Ising model on the hcp lattice, with J₁, J₁′, J₂, J₃, J₄′ and h

The infinite hcp lattice consists of the integer points (x, y, z) with x − y ≡ 0 mod 3 for even z and x − y ≡ 1 mod 3 for odd z, with metric R² = x² + xy + y² + 2z². Each site has a spin σ = ±1, and H = Σ J σᵢσⱼ − Σ h σᵢ, counting each pair once, with couplings labelled by symmetry class.

class | R² | example | pairs per site
1 | 3 | (0,0,0) to (1,1,0), Δz = 0 | 3
1′ | 3 | (0,0,0) to (1,0,1), Δz = ±1 | 3
2 | 6 | (0,0,0) to (0,2,1) | 3
3 | 8 | (0,0,0) to (0,0,2) | 1
4′ | 9 | (0,0,0) to (3,0,0), Δz = 0 | 3

Bound the ground-state energy per site, E₀, for (J₁, J₁′, J₂, J₃, J₄′, h) = (4, 2, 1, −1, 1, 15), (3, 2, 1, 3, −1, 6), (6, 3, 4, −2, −1, 69), (6, 6, 6, 5, −3, 39) and (4, 4, 3, 2, 3, 8).

With spatial averages M = ⟨σ⟩ and C = ⟨σᵢσⱼ⟩, the energy per site is E = 3J₁C₁ + 3J₁′C₁′ + 3J₂C₂ + J₃C₃ + 3J₄′C₄′ − hM. An inequality that holds in every state of a small cluster can be averaged over all the cluster's symmetry images. That makes it a linear constraint on these moments in any configuration, periodic or not. Below, a, b, c, … are the values on a cluster's sites, in order, and brackets give the classes of their pairs. Each step adds a constraint that the last optimum violates, and minimizes E again. The steps were picked from a wider search, with the final certificate known.

For (4, 2, 1, −1, 1, 15), E = −15M + 12C₁ + 6C₁′ + 3C₂ − C₃ + 3C₄′. Term by term, E ≥ −40 at the moments (M, C₁, C₁′, C₂, C₃, C₄′) = (1, −1, −1, −1, 1, −1).
On the pair a (0,0,0), b (1,1,0) [in class 1], L₁ = ⟨(1−a)(1−b)⟩ = 1 − 2M + C₁ ≥ 0. It was −2 at the last optimum; now linear programming gives E ≥ −25 at (0, −1, −1, −1, 1, −1).
On the rhombus a (2,−1,0), b (0,0,0), c (3,0,0), d (1,1,0) [ab, ac, ad, bd, cd in class 1; bc in 4′], ⟨(a+b+c+d−1)²⟩ = 5 − 8M + 10C₁ + 2C₄′ ≥ 1, as the sum is odd, so L₂ = 2 − 4M + 5C₁ + C₄′ ≥ 0. It was −4; now E ≥ −19 at (2/3, 1/3, −1, −1, 1, −1).
On (0,0,0), (3,0,0) [in class 4′], L₃ = ⟨(1−a)(1−b)⟩ = 1 − 2M + C₄′ ≥ 0. It was −4/3; now E ≥ −35/2 at (1/2, 0, −1, −1, 1, 0).
On a (0,0,0), b (1,1,0), c (−1,2,0), d (1,0,1), e (0,2,1) [ab, ac, bc, de in 1; ad, bd, be, ce in 1′; ae, cd in 2], ⟨(a+b+c+d+e−2)²⟩ = 9 − 20M + 8C₁ + 8C₁′ + 4C₂ ≥ 1, so L₄ = 2 − 5M + 2C₁ + 2C₁′ + C₂ ≥ 0. It was −7/2; now E ≥ −224/17 at (−7/17, −9/17, −1, −1, 1, −1).
On the centred triangle a (0,0,0), b (3,0,0), c (1,1,0), d (0,3,0) [ac, bc, cd in 1; ab, ad, bd in 4′], ⟨(a+b+c+d−1)²⟩ = 5 − 8M + 6C₁ + 6C₄′ ≥ 1, so L₅ = 2 − 4M + 3C₁ + 3C₄′ ≥ 0. It was −16/17; now E ≥ −140/11 at (−5/11, −7/11, −1, −1, 1, −7/11).
On the regular octahedron a (0,0,0), b (1,1,0), c (−1,2,0), d (1,0,1), e (−1,1,1), f (0,2,1) [ab, ac, bc, de, df, ef in 1; ad, ae, bd, bf, ce, cf in 1′; af, be, cd in 2], ⟨(a+b+c+d+e+f−1)²⟩ = 7 − 12M + 12C₁ + 12C₁′ + 6C₂ ≥ 1, so L₆ = 1 − 2M + 2C₁ + 2C₁′ + C₂ ≥ 0. It was −26/11; now E ≥ −8 at (1/3, −1/9, −5/9, 1, 1, −1/9).
The certificate is E + 8 = (3/4)L₂ + L₄ + (3/4)L₅ + 2L₆ + (1 − C₃), in which no term is negative. From above, a search of periodic cells suggests σ = −1 only where 4x − y ≡ 0, 1, 7, 12 mod 18 (12-site cell). Per cell 20 of 36, 16 of 36, 24 of 36, 0 of 12 and 20 of 36 pairs are antiparallel, and the moments are (1/3, −1/9, 1/9, −1/3, 1, −1/9), so E₀ = −8.
Relative to the ordering energy (a uniformly random configuration’s energy minus this one’s), 8, the gap went 400%, 213%, 138%, 119%, 65%, 59%, 0, and dropping one constraint reopens it to 13% (L₂), 6.3% (L₄), 5.0% (L₅) or 59% (L₆). The simpler choice of σ = −1 only at (0,0,0), (1,0,1), (1,3,1), with periods (0,0,2), (2,2,0), (−2,4,0) (8-site cell) has moments (1/4, −1/6, 1/6, −1/2, 1, −1/6), so the certificate's nonzero term is L₄ = 1/4, and it lies 1/4 above the lower bound.

For (3, 2, 1, 3, −1, 6), E = −6M + 9C₁ + 6C₁′ + 3C₂ + 3C₃ − 3C₄′. With L₁ to L₆, E ≥ −12 at (−1/2, −1, −1/2, 1, −1, 1).
On (0,0,0), (1,1,0), (−1,2,0) [all pairs in class 1], (a+b+c)² ≥ 1 gives L₇ = 1 + 3C₁ ≥ 0. It was −2; now E ≥ −10 at (1/3, −1/3, −1/3, 1, −1, 1).
On (0,0,0), (0,0,2) [in class 3], L₈ = ⟨(1−a)(1−b)⟩ = 1 − 2M + C₃ ≥ 0. It was −2/3, but (0, −1/3, −2/3, 1, −1, 1) still reaches −10.
On (0,0,0), (1,0,1), (0,0,2) [ab, bc in 1′; ac in 3], (a+b+c)² ≥ 1 gives L₉ = 1 + 2C₁′ + C₃ ≥ 0. It was −4/3, but (0, −1/3, 0, −1/3, −1, 1) still reaches −10.
On (0,0,0), (0,2,1), (0,0,2) [ab, bc in 2; ac in 3], (a+b+c)² ≥ 1 gives L₁₀ = 1 + 2C₂ + C₃ ≥ 0. It was −2/3; now E ≥ −48/5 at (1/15, −1/3, −1/15, −1/15, −13/15, 1).
On a (0,0,0), b (1,0,1), c (−1,1,1), d (0,2,1), e (0,0,2) [bc, bd, cd in 1; ab, ac, be, ce in 1′; ad, de in 2; ae in 3], ⟨(a+b+c+d+e)²⟩ = 5 + 6C₁ + 8C₁′ + 4C₂ + 2C₃ ≥ 1, so L₁₁ = 2 + 3C₁ + 4C₁′ + 2C₂ + C₃ ≥ 0. It was −4/15; now E ≥ −28/3 at (1/9, −1/3, −1/9, 1/9, −7/9, 1).
The certificate is E + 28/3 = L₆ + (4/3)L₇ + 2L₈ + L₁₁ + 3(1 − C₄′). Take σ = −1 only where 3y + z ≡ 0, 1, 4, 5 mod 9 (18-site cell). Per cell 36 of 54, 28 of 54, 28 of 54, 16 of 18 and 0 of 54 pairs are antiparallel, and the moments are (1/9, −1/3, −1/27, −1/27, −7/9, 1), so E₀ = −28/3.
Relative to the ordering energy, 28/3, the gap went 29%, 7.1%, 7.1%, 7.1%, 2.9%, 0, and dropping one constraint reopens it to 3.6% (L₆), 9.3% (L₇), 7.1% (L₈) or 2.9% (L₁₁). The simpler choice of σ = −1 only where y + z ≡ 0 mod 3 (6-site cell) has moments (1/3, −1/3, 1/9, 1/9, −1/3, 1), so the certificate's nonzero term is L₁₁ = 4/3, and it lies 4/3 above the lower bound.

For (6, 3, 4, −2, −1, 69), E = −69M + 18C₁ + 9C₁′ + 12C₂ − 2C₃ − 3C₄′. With L₁ to L₁₁, E ≥ −59 at (1, 1, 1, −1, 1, 1).
On (0,0,0), (0,2,1) [in class 2], L₁₂ = ⟨(1−a)(1−b)⟩ = 1 − 2M + C₂ ≥ 0. It was −2; now E ≥ −44 at (1, 1, 0, 1, 1, 1).
On (0,0,0), (1,0,1) [in class 1′], L₁₃ = ⟨(1−a)(1−b)⟩ = 1 − 2M + C₁′ ≥ 0. It was −1; now E ≥ −193/5 at (3/5, 1/5, 1/5, 1/5, 1, 1).
On the sites of L₆, ⟨(a+b+c+d+e+f−3)²⟩ = 15 − 36M + 12C₁ + 12C₁′ + 6C₂ ≥ 1, so L₁₄ = 7 − 18M + 6C₁ + 6C₁′ + 3C₂ ≥ 0. It was −4/5; now E ≥ −38 at (2/3, 1/3, 1/3, 1/3, 1, 1).
The certificate is E + 38 = (27/2)L₁ + (39/4)L₁₂ + (9/2)L₁₃ + (3/4)L₁₄ + 2(1 − C₃) + 3(1 − C₄′). Take σ = −1 only where 2x + 3z ≡ 0 mod 6 (6-site cell). Per cell 6 of 18, 6 of 18, 6 of 18, 0 of 6 and 0 of 18 pairs are antiparallel, which matches the optimum, so E₀ = −38.
Relative to the ordering energy, 38, the gap went 55%, 16%, 1.6%, 0, and dropping one constraint reopens it to 24% (L₁), 35% (L₁₂), 7.9% (L₁₃) or 1.6% (L₁₄). For general couplings the multipliers are (h − 6J₁′ − 6J₂)/2 on L₁, (6J₂ + h − 6J₁ − 6J₁′)/4 on L₁₂, (h − 6J₁ − 6J₂)/2 on L₁₃, (6J₁ + 6J₁′ + 6J₂ − h)/12 on L₁₄, −J₃ on (1 − C₃) and −3J₄′ on (1 − C₄′). Varying J₄′ alone, the proof holds for J₄′ ≤ 0. Above 0 the structure is beaten by σ = −1 only where 4x − y ≡ 0, 7 mod 18 (12-site cell), with moments (2/3, 1/3, 1/3, 1/3, 1, 1/3).

For (6, 6, 6, 5, −3, 39), E = −39M + 18C₁ + 18C₁′ + 18C₂ + 5C₃ − 9C₄′. With L₁ to L₁₄, E ≥ −89/3 at (1/3, −1/3, 1/3, −1/3, −1/3, 1).
On (0,0,0), (3,0,0), (1,0,1) [ac in 1′; bc in 2; ab in 4′], (b+c−a)² ≥ 1 gives L₁₅ = 1 − C₁′ + C₂ − C₄′ ≥ 0. It was −2/3, but (1/3, 1/3, −1/3, −1/3, −1/3, 1) still reaches −89/3.
On the tetrahedron a (0,0,0), b (1,0,1), c (0,2,1), d (0,0,2) [bc in 1; ab, bd in 1′; ac, cd in 2; ad in 3], ⟨(a+b+c+d−1)²⟩ = 5 − 8M + 2C₁ + 4C₁′ + 4C₂ + 2C₃ ≥ 1, so L₁₆ = 2 − 4M + C₁ + 2C₁′ + 2C₂ + C₃ ≥ 0. It was −2/3; now E ≥ −409/15 at (1/3, −1/15, −1/15, −1/15, −1/3, 1).
On a (0,0,0), b (1,1,0), c (−1,2,0), d (1,0,1), e (−1,1,1), f (0,2,1), g (0,0,2), k (1,1,2), add these lines, whose means follow the arrows:
  −4(a + b + d + e + f + g + k) → −28M
  2(ab + de + df + ef + gk) + ac + bc → 12C₁
  2(ad + ae + bd + bf + dg + dk + eg + fk) → 16C₁′
  2(af + be + ek + fg) → 8C₂
  2(ag + bk) → 4C₃
  ak + bg − (cg + ck) → 0, in a further class 5, with R² = 11
Over 2⁸ states the least sum is −12, so L₁₇ = 3 − 7M + 3C₁ + 4C₁′ + 2C₂ + C₃ ≥ 0. It was −4/15; now E ≥ −79/3 at (1/3, 1/3, −1/3, −1/3, 1/3, 1).
The certificate is E + 79/3 = (19/8)L₆ + (5/24)L₁₄ + 5L₁₅ + (3/2)L₁₆ + (7/2)L₁₇ + 4(1 − C₄′). Take σ = −1 only where 2x − z ≡ 0, 2 mod 6 (6-site cell). Per cell 6 of 18, 12 of 18, 12 of 18, 2 of 6 and 0 of 18 pairs are antiparallel, which matches the optimum, so E₀ = −79/3.
Relative to the ordering energy, 79/3, the gap went 13%, 13%, 3.5%, 0, and dropping one constraint reopens it to 4.7% (L₆), 13% (L₁₅), 1.0% (L₁₆) or 3.5% (L₁₇). Dropping just L₁₄ costs nothing. As M = 1/3 + (1/4)L₆ − (1/12)L₁₄, any configuration within ε of E₀ has 1/3 − (2/5)ε ≤ M ≤ 1/3 + (2/19)ε.

For (4, 4, 3, 2, 3, 8), E = −8M + 12C₁ + 12C₁′ + 9C₂ + 2C₃ + 9C₄′. With L₁ to L₁₇, E ≥ −17 at (−1/4, 0, −1/4, −1, 1, −1).
On (0,0,0), (3,0,0), (0,3,0) [all pairs in class 4′], (a+b+c)² ≥ 1 gives L₁₈ = 1 + 3C₄′ ≥ 0. It was −2; now E ≥ −34/3 at (−1/3, −1/3, 0, −1, 1, −1/3).
On the sites of L₄, ⟨(a+b+c+d+e)²⟩ = 5 + 8C₁ + 8C₁′ + 4C₂ ≥ 1, so L₁₉ = 1 + 2C₁ + 2C₁′ + C₂ ≥ 0. It was −2/3; now E ≥ −32/3 at (0, −1/3, 0, −1/3, −1/3, −1/3).
On a (1,0,−1), b (2,−1,0), c (0,0,0), d (3,0,0), e (1,1,0), f (−1,2,0), g (2,2,0), k (0,3,0), l (1,0,1), m (2,1,1), o (0,2,1), add:
  −2(b + c + d + e + f + g + k + l + m + o) → −20M
  2(bc + bd + be + ce + cf + de + ef + eg + ek + gk + lm + lo + mo) − (dg + fk) → 24C₁
  5(bl + cl) + 3(ab + ac) + 2(dm + el + em + eo + fo + gm + ko) → 30C₁′
  5(dl + fl) + 3(ad + af) + 2(bm + co + go + km) → 24C₂
  6al → 6C₃
  5(bf + cd) + 2(bg + ck + dk + fg) → 18C₄′
  2(bo + cm + do + fm) − (gl + kl) − 3(ag + ak) → 0, in a further class 4, with R² = 9
  2df − (bk + cg) → 0, in a further class 6, with R² = 12
Over 2¹¹ states the least sum is −22, so L₂₀ = 11 − 10M + 12C₁ + 15C₁′ + 12C₂ + 3C₃ + 9C₄′ ≥ 0. It was −1; now E ≥ −10 at (0, −1/3, −1/9, −1/9, −1/3, −1/3).
The certificate is E + 10 = (2/3)L₆ + (2/3)L₇ + L₁₈ + (1/3)L₁₉ + (2/3)L₂₀. Take σ = −1 only where x + y + z ≡ 0 mod 2 (4-site cell). Per cell 8 of 12, 4 of 12, 12 of 12, 0 of 4 and 8 of 12 pairs are antiparallel, and the moments are (0, −1/3, 1/3, −1, 1, −1/3), so E₀ = −10.
Relative to the ordering energy, 10, the gap went 70%, 13%, 6.7%, 0, and dropping one constraint reopens it to 0.23% (L₇), 13% (L₁₈), 2.2% (L₁₉) or 6.7% (L₂₀). Dropping just L₆ costs nothing. The simpler choice of σ = −1 only where z ≡ 1 mod 2 (2-site cell) has moments (0, 1, −1, −1, 1, 1), so the certificate's nonzero terms are L₇ = 4, L₁₈ = 4 and L₂₀ = 8, and it lies (2/3)·4 + 4 + (2/3)·8 = 12 above the lower bound.

The searches whose results were kept took 1 s.